Heisenberg network of five spins with a mode that reaches two spins

With Pauli matrices X, Y, Z, and no cut-off on the quanta, whose energy is the unit,
H = h + a†a + gV(a + a†), g = 0.6,
h = 0.25(X₁X₂ + Y₁Y₂ + Z₁Z₂ + X₂X₃ + Y₂Y₃ + Z₂Z₃ + X₂X₄ + Y₂Y₄ + Z₂Z₄ + X₂X₅ + Y₂Y₅ + Z₂Z₅ + X₄X₅ + Y₄Y₅ + Z₄Z₅),
V = Z₃ + Z₅.
Enclose the lowest energy E.

Bounds, which may include a small safety margin, are rounded outwards (lower ones down, upper ones up). Gaps come from the printed numbers.

h has the lowest level −1.750. With |A|² = A†A, dropping |a + gV|² leaves h − 0.36V² ≥ −2.820, where
V² = 2 + 2Z₃Z₅.
The bound ignores the commutators
C = [h, V] = −0.5i(X₂Y₃ − Y₂X₃ + X₂Y₅ − Y₂X₅ + X₄Y₅ − Y₄X₅),
D = [V, C] = −X₂X₃ − Y₂Y₃ − X₂X₅ − Y₂Y₅ − X₄X₅ − Y₄Y₅,
C†C = 1.5 − 0.5(Z₂Z₃ − X₂X₄ − Y₂Y₄ + Z₂Z₅ − X₃X₅ − Y₃Y₅ + Z₄Z₅) + 0.5(X₂Y₃X₄Y₅ − X₂Y₃Y₄X₅ − Y₂X₃X₄Y₅ + Y₂X₃Y₄X₅).

Eigenstates have ⟨[H, Va]⟩ = ⟨(C − V)a − gV²⟩ = 0. Adding cg times this and its adjoint turns the square into |a + g(1 − c)V − gcC|², and leaves h − g²[(1 + c²)V² − c(1 − c)D + c²C†C]. Its lowest level, a lower bound on E for any c, is at least −2.801 at c = 0.03, −2.792 at 0.05, −2.779 at 0.1, −2.783 at 0.15 and −2.801 at 0.2 (near the best of eleven values tried, 9 ms in all). For c = 0.1 the operator is
h − 0.3636V² + 0.0324D − 0.0036C†C = −0.7326 + 0.25(X₁X₂ + Y₁Y₂ + Z₁Z₂ + Z₂Z₄) + 0.2176(X₂X₃ + Y₂Y₃ + X₂X₅ + Y₂Y₅ + X₄X₅ + Y₄Y₅) + 0.2518(Z₂Z₃ + Z₂Z₅ + Z₄Z₅) + 0.2482(X₂X₄ + Y₂Y₄) − 0.0018(X₃X₅ + Y₃Y₅) − 0.7272Z₃Z₅ − 0.0018(X₂Y₃X₄Y₅ − X₂Y₃Y₄X₅ − Y₂X₃X₄Y₅ + Y₂X₃Y₄X₅).

The adiabatic bound works with the coordinate q = (a + a†)/2 instead. The zero-point energy of an oscillator of frequency κ gives a†a ≥ (1 − κ²)q² − (1 − κ)/2, and what is left can be minimized at each q. The lowest level of h + 1.2qV is concave in q, so it lies above its chords, and its slope is at most 2.4 in size. At q = 0, ±0.2, …, ±1.4 it is at least −1.751, −2.005, −2.377, −2.797, −3.24, −3.694, −4.155, −4.62. With κ = 0.2 the worst piece is −1.365 − 2.325q + 0.96q² − 0.4, at q ≈ 1.211, so E ≥ −3.173. A finer and wider grid gives −3.173 at κ = 0.15, and a coherent state at q = 1.15 gives E ≤ −2.716.

Ritz gives −2.221 with 1 quantum, −2.500 with 2, −2.699 with 4 and −2.731450 with 8. From below, E ≥ x if every 32×32 pivot Fₙ = h + n − x − (n + 1)g²VFₙ₊₁⁻¹V is positive, where a completed square shows Fₙ ≥ n/2 for large n. With that and Ritz at 20 quanta, E is in [−2.7315386, −2.7315385] (40 ms). Relative to the shift from h's level (≈ 0.982) the gaps are 9.0% (square), 4.8% (commutator) and 45% (adiabatic).

uncertified means | h | V² | D | C†C
lowest level at c = 0 | −1.54 | 3.56 | 2.05 | 1.92
at c = 0.1 | −1.49 | 3.67 | 1.70 | 1.91
Ritz state, with ⟨a†a⟩ ≈ 1.3 | −1.40 | 3.80 | 1.20 | 2.12

As g varies, with the lower bounds on the left:
g | square | commutator (c) | adiabatic (κ) | E | coherent state
0.15 | −1.797 | −1.789 (0.2) | −1.899 (0.82) | [−1.781, −1.780] | −1.762
0.3 | −1.959 | −1.931 (0.2) | −2.161 (0.55) | [−1.898, −1.897] | −1.844
0.45 | −2.287 | −2.244 (0.15) | −2.574 (0.3) | [−2.192, −2.191] | −2.156
0.6 | −2.820 | −2.779 (0.1) | −3.173 (0.15) | [−2.732, −2.731] | −2.716
0.9 | −4.512 | −4.487 (0.05) | −4.936 (0.1) | [−4.458, −4.457] | −4.453
1.2 | −6.984 | −6.968 (0.03) | −7.438 (0.05) | [−6.950, −6.949] | −6.947